How low can the lattice energy of rigid-ion GeNBr be, over all crystal structures?

Ions are modelled as classical hard spheres with central point charges: Ge⁴⁺ of radius 0.5 Å, N³⁻ of radius 1.45 Å and Br⁻ of radius 1.95 Å. Two ions that don't overlap have the energy Z_i Z_j/r, with r in Å, so the unit is e²/(4πε₀ Å), about 14.4 eV. The radii only define a model, which needn't reproduce a real compound. Bound E₀, the infimum of the Ewald energy per formula unit over all periodic arrangements with the composition GeNBr, at any density and with any cell.

Bounds are rounded outwards (lower ones down, upper ones up). Gaps come from the printed bounds.

Onsager spreads each charge over its ion's surface. By Newton's theorem no pair energy changes, and the total with the self-energies Z²/(2R) is a nonnegative field energy. So E₀ ≥ −(16/0.5 + 9/1.45 + 1/1.95)/2 ≈ −(32 + 6.2069 + 0.5128)/2 ≥ −19.4. Shells of like sign may overlap, since that only lowers their repulsion. So the cations' shells can grow by δ if the anions' shrink by δ. The best δ solves 16/(0.5 + δ)² = 9/(1.45 − δ)² + 1/(1.95 − δ)², and δ = 0.6 gives E₀ ≥ −(16/1.1 + 9/0.85 + 1/1.35)/2 ≈ −(14.5455 + 10.5882 + 0.7407)/2 ≥ −12.94.

The contact distances are Ge–Ge 1, Ge–N 1.95, Ge–Br 2.45, N–N 2.9, N–Br 3.4, Br–Br 3.9, and the radius ratios are 0.34 and 0.26. Each structure type (or its antitype) below has its free parameters tuned within a range and is shrunk until ions touch. Only the nearest shells are listed.
type | N around Ge | Br around Ge | touching, to 0.5% | volume (Å³) | E, at most
PbFCl (c/a = 1.96) | 4 at 2.20, 8 at 4.66 | 4 at 3.48, 1 at 3.52 | N–N, N–Br, Br–Br | 67.7 | −9.17
half-Heusler | 4 at 2.94, 12 at 5.64 | 4 at 2.94, 12 at 5.64 | N–Br | 78.6 | −7.35
The first is P4/nmm (origin choice 1) with a = 4.104 and c/a = 1.959, Ge at (0, 1/2, 0.1), N at (0, 0, 0), Br at (0, 1/2, 0.662).
The PbFCl type lies 3.77 above the better smearing bound. No shells overlap in it, so all of that is field energy.

More generally, replace each pair energy by a smooth h_ij(r) that is no larger beyond contact. If the matrix of Fourier transforms ĥ_ij(k) is positive semidefinite, the sum of h over all pairs and self-pairs is a sum of squares over k, so E₀ ≥ −[h_GeGe(0) + h_NN(0) + h_BrBr(0)]/2. A semidefinite program takes h_ij as a Gaussian-smoothed pair energy plus a polynomial in r² times a Gaussian, and interval arithmetic verifies it. Its dual is the relaxed optimum, a set of neighbour shells (uncertified, and counted only above 0.02 neighbours) that no crystal need have. Gaps are relative to the best lattice energy found.
method | N touching Ge | Br touching Ge | h_GeGe(0), h_NN(0), h_BrBr(0) | lower bound | gap | seconds (per Gaussian width)
ionic radii | – | – | 32.000, 6.207, 0.513 | −19.4 | 112% | –
shifted radii | – | – | 14.545, 10.588, 0.741 | −12.94 | 41% | –
degree 3 | 4.6 | 2.11 | 10.649, 10.743, 0.847 | −11.12 | 21% | 1.4
degree 7 | 4.17 | 1.18 | 10.587, 10.246, 0.734 | −10.79 | 18% | 2.4
degree 15 | 4.12 | 1.1 | 10.558, 10.228, 0.723 | −10.76 | 17% | 4.3
degree 23 | 4.12 | 1.1 | 10.558, 10.227, 0.723 | −10.76 | 17% | 6.6
So −10.76 ≤ E₀ ≤ −9.17.

nearest shells | relaxed optimum | PbFCl type
Ge around Ge | 11.1 at 3.41, 3.01 at 4.16 | 4 at 3.32, 4 at 4.10
N around Ge | 4.12 at 1.95, 12.6 at 3.77 | 4 at 2.20, 8 at 4.66
Br around Ge | 1.1 at 2.45, 2.82 at 4.30 | 4 at 3.48, 1 at 3.52
N around N | 12 at 2.90, 9.74 at 4.36 | 4 at 2.90, 4 at 4.10
Br around N | 2.97 at 3.40, 2.02 at 4.90 | 4 at 3.41, 8 at 5.33
Br around Br | 11.5 at 7.97 | 4 at 3.90, 4 at 4.10
Without the hard cores between like charges, the bound falls to −11.57, and the optimum has N–N pairs at 2.24 and N–Br pairs at 2.84.